Searching for the best lower bound from a fixed number of operators: one Si–H σ bond and one Si–O π bond of the molecule C#C[SiH]=O

The molecule C₂H₂OSi (SMILES C#C[SiH]=O, with its heavy atoms numbered from the left). Bond lengths in Å: Si–O 1.50; Si–H6 1.45. We keep 4 electrons in 4 localized RHF/6-31G* orbitals, and freeze the other 32. Filled in the mean field: 1 = σ(Si–H6), 2 = π(Si–O). Empty: 3 = π*(Si–O), 4 = σ*(Si–H6).

Let a_p and b_p remove an up and a down electron from orbital p, and E_pq = a_p†a_q + b_p†b_q. Then H = Σ h_pq E_pq + ½ Σ (pq|rs) (E_pq E_rs − δ_qr E_ps) is defined by these rounded integrals, with h_pq = h_qp and (pq|rs) = (qp|rs) = (rs|pq). Any others are set to zero. That can drop small repulsion integrals, apart from their mean field, which we add to h. With that and the rounding, this H is only a model of the active space. Energies are in millihartree.
h11 = −1693, h22 = −1528, h33 = −1143, h44 = −1008, h14 = 1, h23 = 76
(11|11) = 595, (11|22) = 238, (11|33) = 314, (11|44) = 515, (22|22) = 603, (22|33) = 385, (22|44) = 275, (33|33) = 372, (33|44) = 324, (44|44) = 491
(12|12) = 3, (13|13) = 25, (14|14) = 118, (23|23) = 97, (24|24) = 5, (34|34) = 28
(11|14) = −69, (11|23) = 37, (22|14) = 36, (22|23) = −143, (33|14) = 45, (33|23) = −16, (44|14) = −64, (44|23) = 23
(12|13) = 8, (12|24) = 3, (12|34) = 8, (13|24) = 8, (13|34) = 24, (14|23) = 6, (24|34) = 8

E₀ is the lowest energy of this finite-basis H for 4 electrons with total spin 0. ⟨H⟩ is linear in the moments γ_pq = ⟨E_pq⟩ and Γ(pq|rs) = ⟨E_pq E_rs⟩ − δ_qr γ_ps, the spin-free one- and two-electron reduced density matrices (RDMs). As H is real, we can take the state to be real, with γ_pq = γ_qp and Γ(pq|rs) = Γ(rs|pq) = Γ(qp|sr). Minimizing ⟨H⟩ over all values of the moments that meet a chosen set of necessary conditions is a semidefinite program, and gives a lower bound (the variational 2-RDM method, or bootstrap).

Our operators are the excitations E_pq, the triplet excitations M_pq = √6 b_p†a_q, the singlet pairs S_pq = b_q a_p + b_p a_q, the triplet pairs T_pq = √6 a_q a_p, the hole pairs S† and T†, and c_p = √2 a_p and c†. The square roots only clear fractions. Averaging a state over all directions of its spin leaves γ and Γ unchanged, so we always do so, for trial states too. Then γ and Γ determine the averages of our operators' products. Normal ordering gives
⟨E_pq†E_rs⟩ = δ_pr γ_qs + Γ(qp|rs)
⟨M_pq†M_rs⟩ = 3δ_pr γ_qs − Γ(qp|rs) − 2Γ(qs|rp)

The N-representability conditions that we impose are:
- Sum rules, two for the number of electrons and one for the total spin: Σ γ_pp = 4, Σ_r Γ(pq|rr) = 3γ_pq and Σ_r Γ(pr|rq) = 0.
- Box bounds: 0 ≤ γ_pp ≤ 2, 0 ≤ Γ(pp|qq) ≤ 4, and any other γ is within ±1 and Γ within ±2.
- ⟨A†A⟩ ≥ 0 for each single operator A above.
- The square O†O has ⟨O†O⟩ ≥ 0 for every real combination O of the operators in a chosen basis, so that their moment matrix ⟨A†B⟩ is positive semidefinite. It has a block for each type of operator, and the constant 1 counts as type E. Complete blocks give the P (S, T), Q (S†, T†) and G (E, M) conditions.

This H is small enough to diagonalize, so we do that first. To make a trial state, we take the main kets of the exact lowest state, and optimize and round their amplitudes. This trial state, which we don't normalize, gives an upper bound. In its kets, pq creates the singlet pair a_p†b_q† + a_q†b_p†, and pp creates a_p†b_p†.
ψ = 200|11 22⟩ − 27|11 33⟩ − 17|22 44⟩ + 9|11 23⟩ + 3|12 34⟩ − 3|22 33⟩ + 2|33 44⟩ + |14 23⟩ − |23 44⟩
Its energy is U ≈ −4321.597, and its correlation energy, counted from its first ket, is 24. The orbitals hold 1.98, 1.96, 0.04 and 0.01 electrons, each rounded separately. By the gap we mean U minus the lower bound, and by a gain or loss a rise or fall of the lower bound. We also solve with complete blocks beforehand, and use that bound and E₀ to judge our progress and decide when to stop.

We start with these operators in the basis:
Complete blocks: S, S†, T†
The bound is then −4326.51.

We may add 10 operators, and want the smallest gap. We first choose them greedily. At each step we look for single operators or small groups that would rule out the current minimizer, and shortlist them, mainly by cheap estimates that use ψ. We try each candidate by solving again, and keep the one that raises the bound most per operator. Those that we show or work through are picked afterwards: the winner, and a sample that favours large gains and violations. Choices are made before rounding, and ties or very near ties are broken arbitrarily. Gains, losses and computed bounds follow from the rounded gaps, so a very small gain or loss shows as zero. Moments, matrix entries, weights and other diagnostics are each rounded from unrounded values, so they can disagree in the last digits, or show as zero when small. Numbers are computed in floating point unless they are called proved. Proved bounds are rounded outwards, and the windows between them come from the printed numbers, as do percentages. By the minimizer we mean the optimal moments, taken near their analytic centre if they aren't unique.

The dual solution is a certificate: it writes ⟨H⟩ as the bound plus nonnegative terms, such as weighted squares. A term's slack is its value in ψ, so the slacks add up to the gap and show where the bound, or ψ, falls short. In a tight certificate, an operator's square can therefore have a large weight only if the operator nearly annihilates ψ. A certificate's split into squares isn't unique, so squares that we quote in different places can come from different splits. If a square averages to −v at the minimizer, forcing it up to zero should raise the bound by about kv²/2, where k is its stiffness. A new operator often gains more than that, since it allows other squares too. One extra solve gives the stiffness of every square: 1/k = gᵀ(∇²Φ)⁻¹g, where g is the gradient of that average with respect to the independent moments, and Φ = −μ Σ log det is the interior-point solver's barrier, summed over the blocks and scalar inequalities, at the central path's point with μ = gap/200.

Step 1. The gap is 4.91. We try 22 candidates, and show 8.
Slack in each block or other part of the certificate, leaving out any that rounds to zero: single operators 0.34, S 1.15, S† 1.50, T† 1.92.
Terms with most slack, taking at most one from each block: the square of T13† + 0.66 T12† − 0.15 T24† + 0.06 T34† with weight 18 has 1.3; the square of S13† + 0.53 S12† + 0.06 S34† + … with weight 55 has 1.0; the square of S34 + 0.54 S24 + 0.24 S13 + 0.09 S12 with weight 54 has 0.8.
add | lowest eigenvector of the enlarged matrix | eigenvalue −v | eigenvector's square in ψ | k | kv²/2 | gain
E13, E42 | E13 + 0.2 E42 | −0.049 | 0.053 | 320 | 0.38 | 0.37
E13, E43 | 0.7 E43 + 0.7 E13 | −0.0094 | 0.019 | 3400 | 0.15 | 0.09
E21, E24 | 0.7 E21 − 0.7 E24 | −0.010 | 0.019 | 3400 | 0.17 | 0.10
E24, E31 | E24 + 0.2 E31 | −0.049 | 0.053 | 320 | 0.38 | 0.38
M14, M23, M32 | 0.7 M23 + 0.7 M14 − 0.2 M32 | −0.069 | 0.047 | 310 | 0.74 | 0.85
M14, M23, M33 | 0.9 M33 − 0.4 M14 − 0.3 M23 | −0.019 | 0.011 | 2400 | 0.43 | 0.70
M14, M32, M41 | M14 − 0.1 M41 − 0.1 M32 | −0.056 | 0.042 | 700 | 1.1 | 1.61
M14, M33 | 0.9 M33 − 0.5 M14 | −0.010 | 0.018 | 2200 | 0.11 | 0.10
We keep M14, M32 and M41. To see why M14 and M41 go together, note that M14|22 44⟩ = −M41|11 22⟩. These kets have amplitudes −17 and 200 in ψ, so they cancel in M14 − 0.085 M41. Its square averages to 0.0013 in ψ, against 0.044 for M14 alone. The new certificate has M41 in the square of M14 − 0.1 M41 − 0.03 M32, with weight 109, and its cross terms with M41 supply 63 of the coefficient 118 of Γ(14|14) in ⟨H⟩.

Step 2. The gap is 3.30. We try 15 candidates, and show 8.
Slack by part: single operators 0.28, M 0.19, S 0.57, S† 0.77, T† 1.49.
Terms with most slack: the square of T13† + 0.51 T12† − 0.05 T24† + … with weight 19 has 0.8; the square of S13† + 0.18 S24† + 0.12 S12† + … with weight 44 has 0.6; the square of S34 + 0.4 S13 + 0.07 S12 − 0.03 S24 with weight 37 has 0.5.
(a) The minimizer has Γ(13|34) = −0.034 (−0.002 in ψ; coefficient 48 in ⟨H⟩, counting every term with this moment), γ33 = 0.044, Γ(13|31) = −0.028 and Γ(34|43) = −0.017. For O = E13 + 0.8 E43,
⟨O†O⟩ = [γ33 + Γ(13|31)] + 0.64[γ33 + Γ(34|43)] + 1.6Γ(13|34) = 0.016 + 0.017 − 0.054 = −0.021, against 0.024 in ψ.
Adding E13 and E43 would give the enlarged matrix the lowest eigenvalue −0.013, whose eigenvector's square has stiffness 4000, which suggests a gain of 0.34. They gain 0.24.
(b) The minimizer has γ11 = 1.98, γ44 = 0.020, Γ(11|44) = 0.000, Γ(14|14) = −0.191, Γ(14|33) = 0.018, Γ(14|41) = 0.000 and Γ(33|33) = 0.041. For O = M14 − 0.9 M33 − 0.1 M41,
⟨O†O⟩ = [3γ44 − 2Γ(11|44) − Γ(14|41)] + 0.81[3γ33 − 3Γ(33|33)] + 0.01[3γ11 − 2Γ(11|44) − Γ(14|41)] + 1.62[2Γ(13|34) + Γ(14|33)] + 0.6Γ(14|14) = 0.060 + 0.007 + 0.059 − 0.081 − 0.115 = −0.070, against 0.0070 in ψ.
Adding M33 would give eigenvalue −0.038 and stiffness 1500, so we expect 1.1. It gains 0.81.
(c) The minimizer has Γ(12|24) = 0.036 (0.002 in ψ; coefficient 6 in ⟨H⟩), γ22 = 1.956, Γ(14|22) = −0.023 and Γ(22|22) = 1.951. For O = M14 + 0.9 M22 − 0.1 M41,
⟨O†O⟩ = [3γ44 − 2Γ(11|44) − Γ(14|41)] + 0.81[3γ22 − 3Γ(22|22)] + 0.01[3γ11 − 2Γ(11|44) − Γ(14|41)] − 1.62[2Γ(12|24) + Γ(14|22)] + 0.6Γ(14|14) = 0.060 + 0.012 + 0.059 − 0.079 − 0.115 = −0.063, against 0.0070 in ψ.
Adding M22 would give eigenvalue −0.035 and stiffness 1300, so we expect 0.80. It gains 0.75.
Gains from other candidates: E12, E21 and E24 → 0.32; E14, E32 and E41 → 0.13; E21 and E34 → 0.06; M23 → 0.10; M44 → 0.01.
We keep M33, which flips the spin in π*(Si–O). Note that M33|11 23⟩ = M32|11 22⟩. These kets have amplitudes 9 and 200 in ψ, so they cancel in M33 − 0.045 M32. Its square averages to 0.0020 in ψ, against 0.014 for M33 alone. The new certificate has M33 in the square of M33 − 0.58 M14 + 0.05 M41 − 0.03 M32, with weight 26, and its cross terms with M33 supply 27 of the coefficient 90 of Γ(14|33) in ⟨H⟩.

Step 3. The gap is 2.489. We try 12 candidates, and show 8.
(a) The minimizer has Γ(11|33) = 0.046 (0.079 in ψ). For A = M11, B = M33 and C = M32,
⟨A†A⟩ = 3γ11 − 3Γ(11|11) = 0
⟨A†B⟩ = −Γ(11|33) − 2Γ(13|31) = 0.0032, ⟨B†B⟩ = 3γ33 − 3Γ(33|33) = 0.0119
⟨A†C⟩ = −Γ(11|23) − 2Γ(12|31) = −0.009, ⟨B†C⟩ = 3γ23 − 3Γ(23|33) = 0.264, ⟨C†C⟩ = 3γ22 − 2Γ(22|33) − Γ(23|32) = 5.87
So O = A − B + 0.05C has ⟨O†O⟩ = −0.0071, against 0.0060 in ψ.
Adding M11 would give eigenvalue −0.0036 and stiffness 3000, so we expect 0.019. It gains 0.054.
(b) The minimizer has Γ(14|23) = −0.23 (−0.01 in ψ; coefficient 12 in ⟨H⟩). For A = M14, B = M23, C = M32 and D = M41,
⟨A†A⟩ = 3γ44 − 2Γ(11|44) − Γ(14|41) = 0.058
⟨A†B⟩ = −2Γ(12|34) − Γ(14|32) = 0.008, ⟨B†B⟩ = 3γ33 − 2Γ(22|33) − Γ(23|32) = 0.109
⟨A†C⟩ = −2Γ(13|24) − Γ(14|23) = 0.151, ⟨B†C⟩ = −3Γ(23|23) = 0.785, ⟨C†C⟩ = 3γ22 − 2Γ(22|33) − Γ(23|32) = 5.87
⟨A†D⟩ = −3Γ(14|14) = 0.57, ⟨B†D⟩ = −2Γ(13|24) − Γ(14|23) = 0.15, ⟨C†D⟩ = −2Γ(12|34) − Γ(14|32) = 0.01, ⟨D†D⟩ = 3γ11 − 2Γ(11|44) − Γ(14|41) = 5.94
So O = A + B − 0.2C − 0.12D has ⟨O†O⟩ = −0.043, against 0.018 in ψ.
Adding M23 would give eigenvalue −0.026 and stiffness 480, so we expect 0.16. It gains 0.199.
Gains from other candidates: E12, E13 and E21 → 0.050; E12, E13 and E43 → 0.041; E14, E23 and E32 → 0.164; E14 and E32 → 0.038; E14, E32 and E41 → 0.437; M44 → 0.027.
We keep M23, which moves an electron from π*(Si–O) to π(Si–O) and flips its spin. Since M23 puts an electron into the nearly full π(Si–O), it nearly annihilates ψ, and its square averages to only 0.11 there. The new certificate has M23 in the square of M14 − 0.51 M33 + 0.11 M23 − 0.1 M41 + …, with weight 61, and its cross terms with M23 supply 2.7 of the coefficient 16 of Γ(13|24) in ⟨H⟩.

Step 4. The gap is 2.290. We try 13 candidates, and show 7.
(a) The minimizer has Γ(24|43) = −0.009 (−0.001 in ψ; coefficient 16 in ⟨H⟩) and Γ(44|44) = 0.0177 (0.0143 in ψ). For A = M23, B = M44 and C = M32,
⟨A†A⟩ = 3γ33 − 2Γ(22|33) − Γ(23|32) = 0.112
⟨A†B⟩ = −Γ(23|44) − 2Γ(24|43) = 0.0106, ⟨B†B⟩ = 3γ44 − 3Γ(44|44) = 0.002
⟨A†C⟩ = −3Γ(23|23) = 0.801, ⟨B†C⟩ = −Γ(23|44) − 2Γ(24|43) = 0.011, ⟨C†C⟩ = 3γ22 − 2Γ(22|33) − Γ(23|32) = 5.86
So O = A − B − 0.13C has ⟨O†O⟩ = −0.014, against 0.0035 in ψ.
Adding M44 would give eigenvalue −0.0089 and stiffness 3300, so we expect 0.13. It gains 0.146.
(b) The minimizer has Γ(12|31) = −0.068 (−0.076 in ψ; coefficient 16 in ⟨H⟩). For A = M11, B = M23 and C = M32,
⟨A†A⟩ = 3γ11 − 3Γ(11|11) = 0
⟨A†B⟩ = −Γ(11|23) − 2Γ(12|31) = −0.0107, ⟨B†B⟩ = 3γ33 − 2Γ(22|33) − Γ(23|32) = 0.112
⟨A†C⟩ = −Γ(11|23) − 2Γ(12|31) = −0.011, ⟨B†C⟩ = −3Γ(23|23) = 0.801, ⟨C†C⟩ = 3γ22 − 2Γ(22|33) − Γ(23|32) = 5.86
So O = A + 0.9B − 0.1C has ⟨O†O⟩ = −0.012, against 0.0058 in ψ.
Adding M11 would give eigenvalue −0.010 and stiffness 3200, so we expect 0.16. It gains 0.161.
(c) The minimizer has Γ(14|23) = −0.22 (−0.01 in ψ; coefficient 12 in ⟨H⟩). For A = E14 and B = E32,
⟨A†A⟩ = γ44 + Γ(14|41) = 0.0184
⟨A†B⟩ = Γ(14|23) = −0.218, ⟨B†B⟩ = γ22 + Γ(23|32) = 1.96
So O = A + 0.1B has ⟨O†O⟩ = −0.0056, against 0.032 in ψ.
Adding E14 and E32 would give eigenvalue −0.0056 and stiffness 610, so we expect 0.010. They gain 0.011. The new minimizer satisfies this square mainly by moving Γ(14|23) from −0.218 to −0.190.
Gains from other candidates: E12, E13 and E43 → 0.195; E12 and E43 → 0.046; E21, E31 and E34 → 0.064; E21 and E34 → 0.046.
We keep M11, which flips the spin in σ(Si–H6). The new certificate has M11 in the square of M11 + 0.14 M23 + …, with weight 104.

With 6 operators added, the bound is −4323.726 and the gap is 2.129. We stop here, because the gap is already small enough. From now on we allow only 6 operators, instead of 10.

Later choices can make earlier ones redundant, so we next try swaps. We take out each of the added operators in turn, try up to 20 likely others in its place, and list the best of them. For up to seven rounds we make the best swap, unless it gains very little. After the first round, a table may show only the best swap and a random sample of the others.

Swap 1. The gap is 2.129.
Slack by part: single operators 0.10, M 0.27, S 0.26, S† 0.89, T† 0.61.
Terms with most slack: the square of S13† + 0.51 S12† + 0.32 S24† + 0.06 S34† with weight 53 has 0.8; the square of T13† + 0.37 T24† + 0.05 T12† + … with weight 12 has 0.6.
take out | gap without it | put in | gap then
M11 | 2.290 | M44 | 2.144
M14 | 3.00 | M22 | 3.00
M23 | 2.435 | M22 | 2.434
M32 | 2.778 | M22 | 2.749
M33 | 3.06 | M22 | 2.139
M41 | 3.20 | M22 | 3.20
These swaps would gain very little, if anything, so we stop.

A greedy search favours the blocks that it has already opened. So for each block that lacks more than 4 operators at the start, we also try filling it first, and using the others only once it stops gaining. In both stages we undo any last steps that gain little per operator. These are the operators picked, with the gap after each:
Block E first: E24 and E31 → 4.53; E21 → 3.94; E34 → 3.80; E12 → 3.74.
Block M first: we end with the same operators as the greedy search.
Block T first: we find no operator or small group in it that is worth adding.
We also try a beam search, with a tighter shortlist. It extends each basis by only its most promising candidates, and keeps the best four such bases of each size, counting those with equal gaps as one. It ends with the same operators as the greedy search.

We can also work downwards, by completing blocks and then repeatedly dropping the new operators that the certificate needs least, until few enough are left:
blocks completed | new operators | gap with them all | left after pruning | gap
M | 16 | 2.129 | M14, M23, M32, M33, M41, M44 | 2.144
all | 47 | 1.080 | E22, E23, E32, M14, M32, M41 | 3.30
We also try completing block E, but even that doesn't beat the greedy choice, so we don't prune it.

The greedy choice is still the best that we kept, with a gap of 2.129.

Completing every block, which gives all of P, Q and G, would leave a gap of 1.080. Adding the T1 and T2 conditions as well, ⟨O†O + OO†⟩ ≥ 0 for every cubic O, would leave 0.033.

The sum-of-squares certificate for the conditions that we chose, rounded to rational numbers and verified in exact arithmetic, proves E₀ ≥ −4323.727. These are some of its main squares:
weight | operator | slack
221 | S11† − 0.2 S14† + 0.09 S44† + … | 0.10
183 | S14 − 0.21 S44 − 0.16 S23 + 0.06 S33 + … | 0.02
168 | S23† − 0.49 S22† + 0.22 S14† + … | 0.01
85 | S22† + 0.2 S14† + 0.14 S33† + … | 0.01
67 | S33 − 0.3 S23 + 0.15 S22 + 0.13 S44 + … | 0.01
54 | M14 − 0.25 M33 + 0.12 M23 − 0.1 M41 + … | 0.04
Note that S11†|22 44⟩ = S44†|11 22⟩. These kets have amplitudes −17 and 200 in ψ, so they cancel in S11† + 0.085 S44†. Its square averages to 0.00090 in ψ, against 0.029 for S11† alone.

With the trial state, we have proved −4323.727 ≤ E₀ ≤ −4321.597, a window of 2.130, or 8.9% of ψ's correlation energy. Our earlier diagonalization gave E₀ ≈ −4321.630, so the lower bound is off by 2.097 and the upper by 0.033.